Delsarte–Yudin bounds for 116 axes on ℝP⁴ with the exponential repulsion exp(−6r)

N = 116 undirected axes in ℝ⁵ act as classical particles. Two at an angle θ have the distance r = sin θ. The energy E sums exp(−6r) over all 6670 pairs, and E₀ is its minimum.

Bounds are rounded outwards (lower ones down, upper ones up). Gaps come from the printed bounds, and shares of the gap are rounded so that they add up.

Write exp(−6r) as f(t), with t = cos²θ. The zonal polynomials of ℝP⁴ are P₁ = (5t − 1)/4, P₂ = (21t² − 14t + 1)/8, P₃ = (429t³ − 495t² + 135t − 5)/64, P₄ = (2431t⁴ − 4004t³ + 2002t² − 308t + 7)/128, P₅ = (29393t⁵ − 62985t⁴ + 46410t³ − 13650t² + 1365t − 21)/512, … By the addition theorem, each structure factor S_k = 1 + (1/58) Σ_pairs P_k(t) is a sum of squares. For h = Σ c_k P_k,
E = 6728 c₀ − 58 h(1) + Σ_pairs (f − h) + 58 Σ_(k≥1) c_k S_k,
so E₀ ≥ 6728 c₀ − 58 h(1) if h ≤ f and c₁, c₂, … ≥ 0.

Where should h touch f? The uniform moments are ⟨t^j⟩ = 1/5, 3/35, 1/21, 1/33, 3/143, … If S₁ to S_m vanished, a particle's 115 partners would have Σ t^j = 116⟨t^j⟩ − 1 = 111/5, 313/35, 95/21, 83/33, 205/143, … up to j = m. Rule m, the Gauss or Radau quadrature for these sums, puts w partners at each root t of a polynomial. As f's derivatives are nonnegative, its Hermite interpolant there is an h ≤ f. Each has c_k ≥ 0, and proves E₀ ≥ 58 Σ w f. The last column is the rule's own 1 + Σ w P_(m+1)(t), which no real configuration can make negative. All entries are calculated from the unrounded t and w.
m | polynomial | t (w) | f(t) | lower bound | S_(m+1)
1 | 575t − 111 | 0.193 (115) | 0.004563 | 30.4 | −12
2 | t(777t − 313) | 0 (59.89), 0.403 (55.11) | 0.002479, 0.009691 | 39.58 | −6.2
3 | 2121t² − 1274t + 81 | 0.072 (84.55), 0.528 (30.45) | 0.003091, 0.01624 | 43.83 | −2.6
4 | t(2673t² − 2010t + 265) | 0 (36.82), 0.170 (56.6), 0.581 (21.58) | 0.002479, 0.004234, 0.02062 | 45.001 | 0.53
At m = 5, 9867t³ − 6765t² + 585t + 25 has a root outside (0, 1). Rule 4 has S₆ = 4.8, S₇ = −2.3, S₈ = 1.6, S₉ = 1.1, S₁₀ = 1.2.

For an explicit h of degree 4, round the nodes to 0, 0.2, 0.2, 0.6, 0.6 (doubled where h is tangent). Calculated unrounded and shown to 7 decimals, f's divided differences are
order 0: 0.0024788, 0.0046702, 0.0046702, 0.0224889, 0.0224889
order 1: 0.010957, 0.0156642, 0.0445469, 0.1066742
order 2: 0.0235358, 0.0722068, 0.1553184
order 3: 0.0811182, 0.2077791
order 4: 0.2111015
h = 0.0024788 + 0.010957t + 0.0235358t(t − 0.2) + 0.0811182t(t − 0.2)² + 0.2111015t(t − 0.2)²(t − 0.6)
= 0.0024788 + 0.0044281t + 0.0501969t² − 0.1299833t³ + 0.2111015t⁴
= 0.0078743 + 0.0381603 P₁ + 0.0485929 P₂ + 0.0324794 P₃ + 0.0111152 P₄.
Here f − h = t(t − 0.2)²(t − 0.6)² f⁽⁵⁾(ξ)/120 ≥ 0, h(1) = 0.1382221 and E₀ ≥ 44.96.

Rule 4 violates S₇ ≥ 0. Linear programs go further, with h ≤ f proved in interval arithmetic.
degree | k > 4 held at S_k ≈ 0 | nearest shells t (w) with w ≥ 0.01, uncertified | lower bound | next S_k ≤ −0.002 (k ≤ 18) | seconds
7 | 7 | 0.017 (47.4), 0.199 (47.18), 0.588 (20.43) | 45.081 | S₈ = −0.74 | 0.06
8 | 7, 8 | 0.066 (30.94), 0.222 (37.91), 0.591 (19.87) | 45.110 | S₁₁ = −0.052 | 0.07
11 | 7, 8, 11 | 0.067 (30.39), 0.223 (37.72), 0.591 (19.86) | 45.110 | – | 0.07

The best of 628 numerical descents has, numerically, 62 kinds of site, with t from 0 to 0.681. Its verified energy gives 45.110 ≤ E₀ ≤ 45.311. Random positions average 58.86, so the correlation energy (the amount that the upper bound saves) is 13.55. Relative to the correlation energy, the gap is 110% at degree 1, 42% at 2, 11% at 3, 2.3% at 4, 1.7% at 7, 1.5% at 8 and 1.5% at 11.

Of the remaining gap of 0.201, Σ (f − h) supplies 50.9% (all shares are uncertified, and from unrounded values). Here the trial's pairs are assigned to the relaxed optimum's nearest shell in t:
r | partners, relaxed | partners, trial | share of gap
0.640 | 19.9 | 19.5 | 40.6%
0.882 | 37.7 | 35.02 | 10.0%
0.966 | 30.4 | 29.26 | 0.3%
1.000 | 27.0 | 31.22 | under 0.1%
The S_k supply 49.1%. Forbidding P_k at degree 11 adds the last column to the relative gap. A 0 means zero within the solvers' tolerance.
k | c_k | relaxed S_k | trial S_k | share of gap | loss
1 | 0.0376 | 0 | 0.00025 | 0.3% | 193%
2 | 0.0470 | 0 | 0.0015 | 2.1% | 96%
3 | 0.0305 | 0 | 0.0063 | 5.6% | 37%
4 | 0.00981 | 0 | 0.017 | 4.9% | 7.8%
5 | 0 | 1.0 | 1.5 | 0% | 0
6 | 0 | 3.2 | 2.2 | 0% | 0
7 | 0.00150 | 0 | 0.50 | 21.6% | 0.81%
8 | 0.000858 | 0 | 0.51 | 12.6% | 0.21%
9 | 0 | 1.3 | 1.0 | 0% | 0
10 | 0 | 2.1 | 1.3 | 0% | 0
11 | 5.87×10⁻⁵ | 0 | 1.2 | 2.0% | 0.0012%

No slack term can exceed the gap, so a ground state has every r ≥ 0.19 (by interval bounds on the last f − h; the trial's least is 0.565) and S₁ ≤ 0.201/(58c₁) ≤ 0.093.